Bounds on the spread of a π₁ hole in oxazole

Oxazole, C₃H₃NO, is the planar ring O–CH–N–CH–CH, numbered 1 to 5 in that order. The ring atoms lie on a circle in the yz plane, with z pointing from its centre to O1 and numbers increasing from +z towards +y, and outside bonds are radial. It has O1–C2 = 1.35, C2–N3 = 1.30, N3–C4 = 1.37, C4–C5 = 1.38, C5–O1 = 1.34 and C–H = 1.09 Å. Ĥ is the Coulomb Hamiltonian of 6 π electrons (30 more are frozen) in 5 orbitals: π₁² π₂² π₃² of Hartree–Fock (RHF) in cc-pVDZ, and the 2 virtual π combinations closest to the STO-3G space. Its rounded integrals define a finite-basis problem, not the continuum one. Energies are in eV, with totals counted from E(RHF) = −244.641 Eh. The Fock levels are π₁ −18.01 (57% on O1), π₂ −12.16 (46% on N3), π₃ −9.18 (40% on C5), π₄ 6.41 (37% on C2) and π₅ 8.93 (39% on C4). Percentages are uncertified weights of orbitals on atoms and, below, of vectors in excitations i → a of the RHF determinant (only the largest are listed).

ψ is the lowest of 50 ¹A′ states (in Cs). An electron is suddenly removed from π₁. Bound the probability F(t) that the ion is left less than t above ψ, from k Lanczos steps on the normalized hole state. Their diagonal and off-diagonal elements a_k and b_k are fixed by its first 2k energy moments (ψ comes from an untimed, verified diagonalization). Bounds are rounded outwards. Widths are taken from the printed bounds; other table entries, intermediate steps and diagnostics use unrounded values.

The π₁ spin orbital has occupation 0.9929, and its hole spreads over 75 ²A″ states with mean a₁ = 18.085, against Koopmans' 18.01. The variance, b₁² = 4.218², is 34% π₁ π₂ → π₄, 20% π₂² → π₄ and 15% π₁² → π₄. By Cantelli, F(10) ≤ 4.218²/(4.218² + 8.085²) ≈ 0.214 and F(34) ≥ 15.915²/(4.218² + 15.915²) ≈ 0.934.

With a₂ = 31.116 and b₂ = 9.440, the orthonormal polynomials at t = 22 are p₁ = 3.915/4.218 = 0.9282 and p₂ = (−9.116×0.9282 − 4.218)/9.440 = −1.3432. So a line at 22 can hold at most 1/(1 + 0.9282² + 1.3432²) ≈ 0.273. It does so when the Lanczos matrix is extended to 3×3 with the diagonal element 22 − 9.440×0.9282/(−1.3432) ≈ 28.5, which gives the rounded weights 0.7055 at 15.9, 0.2728 at 22 and 0.0217 at 39.8. By the Chebyshev–Markov–Stieltjes inequalities, its weight below t, without and with that line, encloses the true one: F(22) is in [0.705, 0.979]. No gap is needed.

The chain goes on with (a, b) = (32.1, 11.6), (45.4, 14.8), …, and 32 steps take 3 ms. The table bounds F(t), and its last row the most that any cell of a fine partition of the energy axis can hold:
t | k = 1 | k = 2 | k = 4 | k = 8 | k = 16 | k = 32
10 | [0, 0.214] | [0, 0.052] | [0, 0.006] | [0, 0.001] | [0, 0.001] | [0, 0.001]
14 | [0, 0.517] | [0, 0.274] | [0, 0.127] | [0, 0.084] | [0.002, 0.010] | [0.003, 0.004]
16 | [0, 0.804] | [0, 0.734] | [0, 0.724] | [0.023, 0.661] | [0.302, 0.490] | [0.425, 0.426]
18 | [0, 1] | [0.109, 0.961] | [0.350, 0.887] | [0.446, 0.829] | [0.507, 0.794] | [0.726, 0.728]
20 | [0.170, 1] | [0.510, 0.972] | [0.584, 0.953] | [0.635, 0.931] | [0.746, 0.856] | [0.799, 0.801]
22 | [0.462, 1] | [0.705, 0.979] | [0.723, 0.974] | [0.794, 0.957] | [0.840, 0.942] | [0.912, 0.929]
26 | [0.778, 1] | [0.841, 0.992] | [0.896, 0.981] | [0.919, 0.976] | [0.942, 0.967] | [0.957, 0.962]
34 | [0.934, 1] | [0.936, 1] | [0.959, 0.997] | [0.971, 0.987] | [0.978, 0.983] | [0.980, 0.982]
any one line | ≤ 1 | ≤ 0.95 | ≤ 0.78 | ≤ 0.65 | ≤ 0.46 | ≤ 0.43

Diagonalization (uncertified) finds the main lines 0.42 at 15.38 (40% π₃² → π₄), 0.30 at 17.47 (41% π₃² → π₄), 0.072 at 19.05 (66% π₂ π₃ → π₄) and 0.070 at 21.15 (45% π₂ π₃ → π₅). At k = 16, the moments prove that no state of the ion holds half of the π₁ hole, so the orbital picture fails for it.

For each hole, the same bounds on F at a window's two ends bound the weight in it:
hole | occupation | a₁ | b₁ | k | heaviest Ritz line | window | weight in it
π₁ | 0.993 | 18.08 | 4.22 | 32 | 0.422 at 15.38 | 13 to 17 | [0.421, 0.422]
π₂ | 0.979 | 12.66 | 3.85 | 32 | 0.918 at 11.63 | 10 to 14 | [0.917, 0.918]
π₃ | 0.964 | 9.92 | 2.44 | 32 | 0.961 at 9.46 | 7 to 11 | [0.961, 0.962]